The order of 2 forms of CF₂, by two-sided energy bounds

A. Difluorocarbene, CF₂, lies in the yz plane, with z pointing from C along the bisector of its two equal bonds. It has C–F = 1.30 Å and ∠FCF = 105°. Its state is the lowest ¹A₁ in C₂v, from 2b₂² 4a₁² 3b₂² 5a₁² 1b₁² 1a₂² 4b₂² 6a₁².
B. Difluorocarbene, CF₂, lies in the yz plane, with z pointing from C along the bisector of its two equal bonds. It has C–F = 1.31 Å and ∠FCF = 120°. Its state is the lowest ³B₁ in C₂v, from 2b₂² 4a₁² 3b₂² 1b₁² 5a₁² 1a₂² 4b₂² 6a₁¹ 2b₁¹.

At each geometry Ĥ is the Coulomb Hamiltonian of 16 electrons (8 more are frozen) in 11 orbitals: the highest occupied orbitals of restricted Hartree–Fock in cc-pVTZ, and the virtual combinations that complete the STO-3G space by largest overlap. Its rounded integrals define a finite-basis problem, not the continuum one. Bound the energy differences, in mEh, from k Lanczos steps on each Hartree–Fock (HF) determinant. Bounds are rounded outwards. Widths are taken from the printed bounds; other table entries, intermediate steps and diagnostics use unrounded values.

As exceptions, Ritz differences, bounds on differences and percentages based on them come from bounds that are already rounded. The percentage after “at least” is rounded down.

Count each spectrum from its own HF energy (−236.755 Eh for A), so that the first Lanczos element is a₁ = 0. Later diagonal elements are a_k, and off-diagonal ones b_k. β is the second level rounded down, proved by an untimed Cholesky factorization of the whole matrix with its lowest state lifted. Percentages are the largest uncertified weights of excitations.
form | HF energy | states | second level | β | largest part of b₁² | b₁ | a₂ | b₂
A | 0 | 2351 | 83% 6a₁² → 2b₁² | 396 | 9.0% 3b₂ 1b₁ → 2b₁ 5b₂ | 371.97 | 2201.21 | 1050.88
B | 55.25 | 3288 | 81% 5a₁ → 6a₁ | 343 | 12% 4a₁ 3b₂ → 7a₁ 5b₂ | 314.07 | 2246.77 | 892.26

The lowest Ritz value U is an upper bound, and Temple's U − σ²/(β − U) a lower one. Lehmann's, the best from the same moments, is the lowest level after adding the diagonal element that makes β an eigenvalue. Take k = 2. For A, U = 2201.21/2 − √(2201.21²/4 + 371.97²) ≈ −61.16, with the residual σ = 1050.88×61.16/√(371.97² + 61.16²) = 170.50, so Temple gives −61.16 − 170.50²/457.16 ≈ −124.8. Lehmann's extra element is 396 + 1050.88²/(2201.21 − 396 + 371.97²/396) = 908.6, which gives −112.4. For B, U = 2246.77/2 − √(2246.77²/4 + 314.07²) ≈ −43.08, with the residual σ = 892.26×43.08/√(314.07² + 43.08²) = 121.25, so Temple gives −43.08 − 121.25²/386.08 ≈ −81.2. Lehmann's extra element is 343 + 892.26²/(2246.77 − 343 + 314.07²/343) = 706.3, which gives −75.7.

To enclose the difference between B and A (uncertified, 81.79), start from that of the HF energies, add a bound on the first one's correlation energy, and subtract the opposite bound on the second's. The correlation energies shown use Lehmann's bound:
k | ms | correlation, A | correlation, B | Ritz difference (no bound) | Temple | Lehmann | width/difference
1 | 11 | [−349.4, 0] | [−287.6, 0] | 55.3 | [−232.4, 404.7] | [−232.4, 404.7] | 7.8
2 | 23 | [−112.4, −61.1] | [−75.7, −43.0] | 73.4 | [35.1, 137.1] | [40.6, 124.7] | 1.0
3 | 34 | [−85.8, −70.1] | [−55.8, −47.6] | 77.75 | [66.2, 102.9] | [69.5, 93.5] | 0.29
4 | 45 | [−80.0, −73.3] | [−52.0, −48.9] | 79.65 | [74.1, 94.1] | [76.5, 86.4] | 0.12
6 | 66 | [−77.3, −75.6] | [−50.42, −49.86] | 80.99 | [79.74, 85.50] | [80.43, 82.70] | 0.028
8 | 87 | [−76.75, −76.41] | [−50.16, −50.03] | 81.63 | [81.27, 82.92] | [81.50, 81.98] | 0.0059
10 | 110 | [−76.670, −76.607] | [−50.121, −50.092] | 81.77 | [81.662, 81.979] | [81.736, 81.829] | 0.0011

Against the uncertified −76.65 and −50.11, the printed upper bounds at k = 4 are off by 3.35 and 1.21, which cancel to 2.14 in their difference. In the enclosure they add, along with Lehmann's 3.35 and 1.89, to 9.8 before its own rounding. The first row to prove that B lies above A is k = 2. Correlation within this space raises the difference by at least 47%.

form | largest weights (uncertified) | correlation, k = 10 | above A | kJ/mol | CCSD(T), kJ/mol
A | 94% RHF and 1.1% 6a₁² → 2b₁² | [−76.670, −76.607] | 0 | 0 | 0
B | 97% ROHF | [−50.121, −50.092] | [81.736, 81.829] | [214.59, 214.85] | 236.6

No other symmetry of the same spin in this space falls below these bounds. The last column, uncertified, correlates the valence electrons in all of cc-pVTZ. It puts B 10% above the middle of its interval, an effect of the small space that the bounds do not cover.